Lehmann's bounds on two ¹Σ⁺ levels of HeH₃³⁺ (line with spacings R, 2R and R, R = 1.5 bohr)

Two electrons move in the continuum around fixed nuclei: H(1), He, H(2) and H(3) lie on a line in that order, with spacings R, 2R and R, where R = 1.5. In atomic units Ĥ = h₁ + h₂ + 1/r₁₂, with h = −∇²/2 − 1/r_H(1) − 2/r_He − 1/r_H(2) − 1/r_H(3). Energies omit the nuclear repulsion, 1/1.5 + 2/1.5 + 2/3 + 1/4.5 + 2/4.5 + 1/6 = 3.5. The point group is C∞v, of whose rotations about the z axis only multiples of 45° are used to sort the states. In the sector ¹Σ⁺ (totally symmetric), the levels are E₀ ≤ E₁ ≤ …, with each multiplet counted once. Enclose the lowest few together.

Energy bounds are rounded outwards (lower ones and ρ down, upper ones up), and certified gaps are rounded up. The height above E₀ and its percentage come from the printed bounds.

The states of h below −0.76 are counted by the eigenvalues above 1 of its Birman–Schwinger kernel. Expanding that in 1540 Sturmians, with a bound on the rest, shows that eigenvalue number 19 is at most 0.959, so there are only 18: 8×σ + 4×π + δ. Gaussian orbitals |i⟩ approximate those, and 3×π + 5×σ more allow for correlation. Bounds on their residuals prove h ≥ Σ eᵢ|i⟩⟨i| − 0.76(1 − P), where P projects on all 29. These are the main ones used below, with their radius about the centre of charge, their mean inverse distance from each kind of centre (which shows where they sit) and their e:

orbital | √⟨r²⟩ | ⟨1/r_H(1)⟩ | ⟨1/r_He⟩ | ⟨1/r_H(2)⟩ | ⟨1/r_H(3)⟩ | e
1σ | 1.55 | 0.72 | 1.98 | 0.33 | 0.22 | −3.2365
2σ | 2.42 | 0.27 | 0.35 | 1.07 | 0.75 | −2.0395
3σ | 2.77 | 1.11 | 0.72 | 0.32 | 0.28 | −1.8123
4σ | 2.80 | 0.34 | 0.53 | 0.51 | 0.65 | −1.4621
5σ | 3.2 | 0.32 | 0.40 | 0.53 | 0.45 | −1.1647
6σ | 4.0 | 0.30 | 0.32 | 0.32 | 0.32 | −0.9227
7σ | 3.9 | 0.38 | 0.37 | 0.40 | 0.31 | −0.8900

Without repulsion a configuration has its bare energy, the sum of its e. A state with an electron outside P is only known to lie above −3.2365 − 0.76 = −3.9965, a ceiling on every bound from these orbitals. Bazley's projection restores part of the repulsion: by Cauchy–Schwarz, 1/r₁₂ is at least the operator that is (Q r₁₂ Q)⁻¹ on a set Q of configurations and 0 elsewhere, so that replacement lowers every level.

Alone in Q, a configuration is lifted by 1/⟨r₁₂⟩, which is less than its true ⟨1/r₁₂⟩, while the others stay at their bare energies. The lowest few are:

sector | configuration | bare | ⟨r₁₂⟩ | bare + 1/⟨r₁₂⟩ | ⟨1/r₁₂⟩
¹Σ⁺ | (1σ)² | −3.2365 − 3.2365 = −6.4730 | 1.096 | −5.56 | 1.24
¹Σ⁺ | 1σ 2σ | −3.2365 − 2.0395 = −5.2760 | 3.391 | −4.98 | 0.350
¹Σ⁺ | 1σ 3σ | −3.2365 − 1.8123 = −5.0488 | 1.936 | −4.53 | 0.747
¹Σ⁺ | 1σ 4σ | −3.2365 − 1.4621 = −4.6986 | 3.200 | −4.39 | 0.483
¹Σ⁺ | 1σ 5σ | −3.2365 − 1.1647 = −4.4012 | 3.479 | −4.11 | 0.385
¹Σ⁺ | 1σ 6σ | −3.2365 − 0.9227 = −4.1592 | 4.081 | −3.91 | 0.323
¹Σ⁺ | 1σ 7σ | −3.2365 − 0.8900 = −4.1265 | 3.778 | −3.86 | 0.376

That projection supplies a ρ ≤ Eₙ. Take the lowest n Ritz functions ψ of K correlated Gaussians, with upper bounds λ and residuals r = (Ĥ − λ)ψ. If their matrix of (Ĥ − x)(Ĥ − ρ) has k negative eigenvalues, then at least k levels lie between x and ρ, so Eₙ₋ₖ > x. That is Lehmann's bound. Even with half its kinetic energy, h is certified to stay above −6.1. So with T the electrons' kinetic energy and any s > 0, Ĥ + c ≥ (T + s)/2 for c = 12.2 + s/2. Dividing the product by Ĥ + c gives a weighted bound, in which (ρ + c)μ takes the place of ‖r‖² when x is near λ, for a certified μ ≥ 2⟨r|(T + s)⁻¹|r⟩. For comparison, "one by one" estimates the gap from applying that to single functions from the top down, each taking as its ρ the better of the result for the level above and Bazley's bound on it.

¹Σ⁺ has 13·14/2 (σ⊗σ) + 7·8/2 (π⊗π) + 1·2/2 (δ⊗δ) = 120 configurations. With Q made from the lowest orbitals:

orbitals | size of Q | E₀ ≥ | E₁ ≥ | E₂ ≥
1 | 1 | −5.5608 | −5.2760 | −5.0488
2 | 3 | −5.5600 | −5.0488 | −4.9785
3 | 6 | −5.5473 | −4.9790 | −4.6986
4 | 10 | −5.5300 | −4.9717 | −4.4765
7 | 16 | −5.5204 | −4.9708 | −4.4735
12 | 25 | −5.5174 | −4.9697 | −4.4667
18 | 47 | −5.5076 | −4.9690 | −4.4570
24 | 77 | −5.5036 | −4.9684 | −4.4491
29 | 120 | −5.4438 | −4.9661 | −4.4294

Take n = 2, ρ = −4.43, s = 2 and c = 13.2. In brackets is each Ritz value's gap to its weighted lower bound, with both rounded outwards:

K | λ₀ | λ₁ | seconds
8 | −5.305 (1.047) | −4.909 (1.320) | 0.2
16 | −5.360 (0.325) | −4.937 (0.711) | 0.4
32 | −5.374 (0.068) | −4.9575 (0.1721) | 0.9
64 | −5.376 (0.015) | −4.9616 (0.0288) | 2.6
128 | −5.3772 (0.0014) | −4.9622 (0.0039) | 8.9
256 | −5.37731 (0.00014) | −4.96237 (0.00031) | 34

At K = 256, the certified gaps compare with the estimates from the matrix's diagonal alone:

level | ‖r‖²/(ρ − λ) | unweighted gap | μ(ρ + c)/(ρ − λ) | weighted gap | one by one
E₀ | 0.176/0.94731 ≈ 0.19 | 0.19 | 1.40×10⁻⁵·8.77/0.94731 ≈ 0.00013 | 0.00014 | 0.00028
E₁ | 0.118/0.53237 ≈ 0.22 | 0.23 | 1.81×10⁻⁵·8.77/0.53237 ≈ 0.00030 | 0.00031 | 0.00030

level | leading configurations (uncertified) | best enclosure | height above E₀
E₀ | (1σ)² 92% | [−5.37745, −5.37731] | —
E₁ | 1σ 2σ 93% | [−4.96268, −4.96237] | [0.41463, 0.41508] (±0.054%)